Moment bounds for a square of two-orbital ions with 10 electrons

The cluster has eight orbitals and 10 electrons, with model parameters in eV:
- ions A, B, C and D: orbitals a and b at ε = 0, with a raised by 0.3; U = 2.5, J = 0.5
Each atom has Σ εᵢnᵢ + U Σ nᵢ↑nᵢ↓, plus Kanamori's (U − 5J/2)nᵢnⱼ − 2J Sᵢ·Sⱼ + J(c†ᵢ↑c†ᵢ↓cⱼ↓cⱼ↑ + h.c.) for each pair of its orbitals. The hopping −t Σσ (c†ᵢσ cⱼσ + h.c.) has t = 0.8 for A(a)–B(a), B(a)–C(a), C(a)–D(a) and A(a)–D(a); t = 0.2 for A(b)–B(b), B(b)–C(b), C(b)–D(b) and A(b)–D(b).

E(S) is this finite model's lowest energy with total spin S, measured from 13.2 eV, the rounded minimum without hopping. Do high-degree operators on single atoms or bilinears between atoms give the better lower bound?

Bounds are rounded outwards (lower ones down, upper ones up, after a tiny safety margin that can shift even round values). Gaps and percentages come from the printed numbers.

Writing n(s) for n electrons with spin s, the interacting atoms have these lowest energies at and near their fillings:
- A, B, C and D: 1(1/2) at 0; 2(0) at 2.217; 2(1) at 1.3; 3(1/2) at 5.3; 4(0) at 10.6

Without hopping, a lowest state has 2(1) on A, 2(1) on B, 3(1/2) on C and 3(1/2) on D, at 1.3 + 1.3 + 5.3 + 5.3. With it, numerical eigenvectors give E(0) ≤ −2.3199, E(1) ≤ −2.1568, E(2) ≤ −2.0729 and E(3) ≤ −1.5136. For certified lower bounds we minimize ⟨H⟩ over symmetric moments that make ⟨X†Y⟩ positive semidefinite for X and Y in one list for the whole cluster, in a state annihilated by Σnᵢ − 10, by the total Sᶻ − S and S⁺, and by operators that lead to an impossible sector. The list always has 1, c, c† and the bilinears within each atom.

One route adds the bilinears between atoms, which gives the D, Q and G conditions. The other makes each interacting atom's density matrix positive, and adds the spin-½ parts of its cubic operators c†cc and quintic ones c†c†ccc, with adjoints, in which just one orbital, a hopping one, appears an odd number of times. For example, with A's orbitals numbered in order, the commutator of c₁↑ with that atom's energy is 0.3c₁↑ + 2.5n₁↓c₁↑ + n₂↑c₁↑ + 1.5n₂↓c₁↑ − 0.5S⁻₂c₁↓ + 0.5c†₁↓c₂↓c₂↑. Spin dressing adds Sᶻc↑ + S⁻c↓, with an ion's spin and another atom's hopping electron.

constraints | moments for each S | seconds | E(0) ≥ | E(1) ≥ | E(2) ≥ | gap/|E(0)|
atomic density matrices | 44, 85, 85 | 0.3 | −4.001 | −4.001 | −3.601 | 72%
those + cubic | 100, 197, 197 | 0.6 | −2.985 | −2.911 | −2.559 | 29%
those + cubic + quintic | 220, 437, 437 | 1.3 | −2.892 | −2.814 | −2.499 | 25%
DQG | 114, 260, 260 | 1.0 | −2.713 | −2.569 | −2.241 | 17%
DQG + atomic density matrices | 117, 265, 265 | 1.7 | −2.707 | −2.564 | −2.241 | 17%
both routes | 277, 585, 585 | 2.9 | −2.596 | −2.495 | −2.208 | 12%
both + spin dressing | 365, 773, 773 | 6.6 | −2.523 | −2.438 | −2.195 | 8.8%

For the singlet, which hopping takes down to −2.32 eV, the atomic route leaves 1.5 times the gap that DQG does. The trial states put the triplet 163.1 meV above the singlet, but the best bracket on E(1) is 281.2 meV wide, so the table doesn't prove that order. These are some uncertified optimal moments for S = 0, each rounded on its own, where a hop is Σσ (c†c + h.c.).

mean of | first row | with cubic | DQG | last row | trial state, symmetrized
electrons in A(a) | 1.000 | 1.169 | 1.160 | 1.085 | 1.003
electrons in A(b) | 1.500 | 1.331 | 1.340 | 1.415 | 1.497
spin squared on A | 1.375 | 1.229 | 1.215 | 1.152 | 1.119
hop A(a)–B(a) | 1.000 | 0.939 | 0.837 | 0.871 | 0.848
hop A(b)–B(b) | 1.000 | 0.815 | 0.691 | 0.732 | 0.742
spin product of A and B | −0.616 | −0.461 | −0.564 | −0.589 | −0.588

Scaling every hopping changes the comparison as follows.

S | factor | E(S) ≤ | with cubic | gap | DQG | gap
0 | 0.25 | −0.2652 | −0.459 | 73% | −0.623 | 135%
0 | 0.5 | −0.8128 | −1.235 | 52% | −1.216 | 50%
0 | 2 | −5.8749 | −6.777 | 15% | −6.185 | 5.3%
0 | 4 | −13.5295 | −14.637 | 8.2% | −13.728 | 1.5%
1 | 0.25 | −0.2347 | −0.450 | 92% | −0.585 | 149%
1 | 0.5 | −0.7454 | −1.208 | 62% | −1.143 | 53%
1 | 2 | −5.7211 | −6.570 | 15% | −5.950 | 4.0%
1 | 4 | −13.4256 | −14.169 | 5.5% | −13.5188 | 0.69%
2 | 0.25 | −0.2014 | −0.392 | 95% | −0.489 | 143%
2 | 0.5 | −0.6605 | −1.060 | 60% | −0.944 | 43%
2 | 2 | −5.3922 | −5.839 | 8.3% | −5.4596 | 1.2%
2 | 4 | −12.4394 | −12.808 | 3.0% | −12.4621 | 0.18%